Cutting a C₁₄H₁₄ non-Kekulé diradical with one hexagon into fragments: lower bounds in the Hubbard model

The molecule is C₁₄H₁₄, with the SMILES [CH2]C(=C)c1c([CH2])cccc1C(=C)C=C. Its 14 carbons, numbered in that order, have one π orbital each, and the 14 bonds are 1–2–3, 4–5–6, 7–8–9–10–11–12, 13–14, 2–4, 4–10, 5–7 and 11–13. The Hamiltonian is H = −t Σ hᵢⱼ + U Σ nᵢ↑nᵢ↓, where hᵢⱼ = Σσ (c†ᵢσ cⱼσ + h.c.) hops along a bond. Here t = 1 and U = 2, so energies are in units of t.

We bound E₀, the lowest energy of this finite lattice model with 14 π electrons, using interacting pieces of at most six atoms.

Bounds are rounded outwards (lower ones down, upper ones up), unless marked “about”. Gaps and percentages come from the printed numbers.

From above, the best determinant found, with Sᶻ = 1, gives −10.503 and a matrix-product state of bond dimension 200 gives E₀ ≤ −11.329, with a hopping energy of −15.8. For a lower bound, put xᵢ = nᵢ − 1 and qᵢ = xᵢ²/2. Since Σxᵢ = 0, the on-site terms equal 2Σqᵢ. If H is cut into pieces, E₀ is at least the sum of their lowest eigenvalues, each taken over all electron numbers N and spins S (Anderson's bound).

Start with the hexagons with linking pieces. A linking piece is a bond that those rings miss, with its neighbours if that makes at most six. Each term is shared equally among those of the five pieces that contain it.

piece | how many | N, S | energy ≥
−(h₁₂ + h₂₃ + h₂₄) − (1/3)(h₄₅ + h₄,₁₀) + 2(q₁ + q₂ + q₃) + (1/2)(q₄ + q₁₀) + (2/3)q₅ | 1 | 6, 0 | −3.00244
−(1/3)h₄₅ − h₅₆ − (1/2)h₅₇ + (1/2)q₄ + (2/3)q₅ + 2q₆ + q₇ | 1 | 4, 1 | −1.71126
−(1/3)(h₄₅ + h₄,₁₀) − (1/2)(h₅₇ + h₉,₁₀) − (h₇₈ + h₈₉) + (1/2)(q₄ + q₁₀) + (2/3)q₅ + q₇ + q₉ + 2q₈ | 1 | 6, 0 | −3.63477
−(1/3)h₄,₁₀ − (1/2)(h₉,₁₀ + h₁₀,₁₁ + h₁₁,₁₂ + h₁₁,₁₃) + (1/2)(q₄ + q₁₀) + q₉ + q₁₁ + q₁₂ + q₁₃ | 1 | 6, 0 | −1.95611
−(1/2)(h₁₀,₁₁ + h₁₁,₁₂ + h₁₁,₁₃) − h₁₃,₁₄ + (1/2)q₁₀ + q₁₁ + q₁₂ + q₁₃ + 2q₁₄ | 1 | 5, 1/2 | −2.49126

So E₀ ≥ −3.00244 − 1.71126 − 3.63477 − 1.95611 − 2.49126 = −12.79584. The pieces' ground states disagree: ⟨h₄₅⟩ is 0.57 in {4, 5, 6, 7} but 1.32 in {4, 5, 7, 8, 9, 10} (the symmetry-averaged trial state has 0.99), and ⟨q₄⟩ is 0.033 in {4, 5, 6, 7} but 0.203 in {1, 2, 3, 4, 5, 10} (the trial state has 0.187). Moving a little of a term to the piece where it contributes the higher energy raises the sum.

The next table tunes the shares, then adds a free-electron piece that spans the whole graph (its minimum is −Σ|one-electron levels|), and then lets overlapping pieces trade terms Sᵢ·Sⱼ, xᵢxⱼ and longer hops that cancel in the sum. A piece that lies inside a larger one is dropped.

pieces | how many | atoms in each | equal | tuned | free piece | trades | gap/hopping energy | seconds
bonds | 14 | 2 | −21.932 | −21.862 | −14.933 | −14.933 | 23% | 2.7
stars (an atom and its neighbours) | 9 | 3–4 | −13.360 | −12.295 | −12.281 | −12.237 | 5.7% | 3.2
connected triples | 19 | 3 | −15.287 | −14.316 | −13.239 | −13.194 | 12% | 6.6
hexagons with linking pieces | 5 | 4–6 | −12.796 | −11.914 | −11.913 | −11.801 | 3.0% | 19
connected sets of four | 29 | 4 | −15.679 | −12.205 | −12.194 | −11.995 | 4.2% | 20
bonds with all their neighbours | 9 | 4–6 | −13.572 | −12.024 | −12.017 | −11.712 | 2.4% | 33

For the bonds with all their neighbours, the three steps remove 69%, 0.3% and 14% of the equal shares' gap. Without the free piece, the tuned bonds do worse than simply dropping U, which gives about −16.81.

Here is a whole certificate on the hexagons with linking pieces, with the shares from the column “tuned” rounded. A piece's slack is its mean in the trial state less its bound.

piece | copies | N, S | energy ≥ | slack
−(h₁₂ + h₂₃ + h₂₄) − 0.35h₄₅ − 0.4h₄,₁₀ + 2(q₁ + q₂ + q₃) + 2.05q₄ | 1 | tie, 5 to 7 electrons | −2.933 | 0.165
−0.7(h₄₅ + h₅₇) − h₅₆ − 0.05q₄ + 2.05q₅ + 2q₆ + 0.05q₇ | 1 | 3, 1/2 or 5, 1/2 | −2.075 | 0.132
0.05h₄₅ − 0.1h₄,₁₀ − 0.3h₅₇ − (h₇₈ + h₈₉) − 0.45h₉,₁₀ − 0.05q₅ + 1.95q₇ + 2(q₈ + q₉) + 0.25q₁₀ | 1 | 6, 0 | −2.455 | 0.122
−0.5h₄,₁₀ − 0.55(h₉,₁₀ + h₁₁,₁₂) − 0.75h₁₀,₁₁ − 0.25h₁₁,₁₃ + 1.8q₁₀ + 1.1q₁₁ + 1.15q₁₂ − 0.05q₁₃ | 1 | tie, 4 to 8 electrons | −2.240 | 0.159
−0.25h₁₀,₁₁ − 0.45h₁₁,₁₂ − 0.75h₁₁,₁₃ − h₁₃,₁₄ − 0.05q₁₀ + 0.9q₁₁ + 0.85q₁₂ + 2.05q₁₃ + 2q₁₄ | 1 | 5, 1/2 | −2.223 | 0.018

So E₀ ≥ −2.933 − 2.075 − 2.455 − 2.240 − 2.223 = −11.926. The slacks add up to 0.596, which is this certificate's gap up to rounding, and 28% of that lies in the piece on {1, 2, 3, 4, 5, 10}. The best entry in the table of all the cuts gives −11.712 ≤ E₀ ≤ −11.329.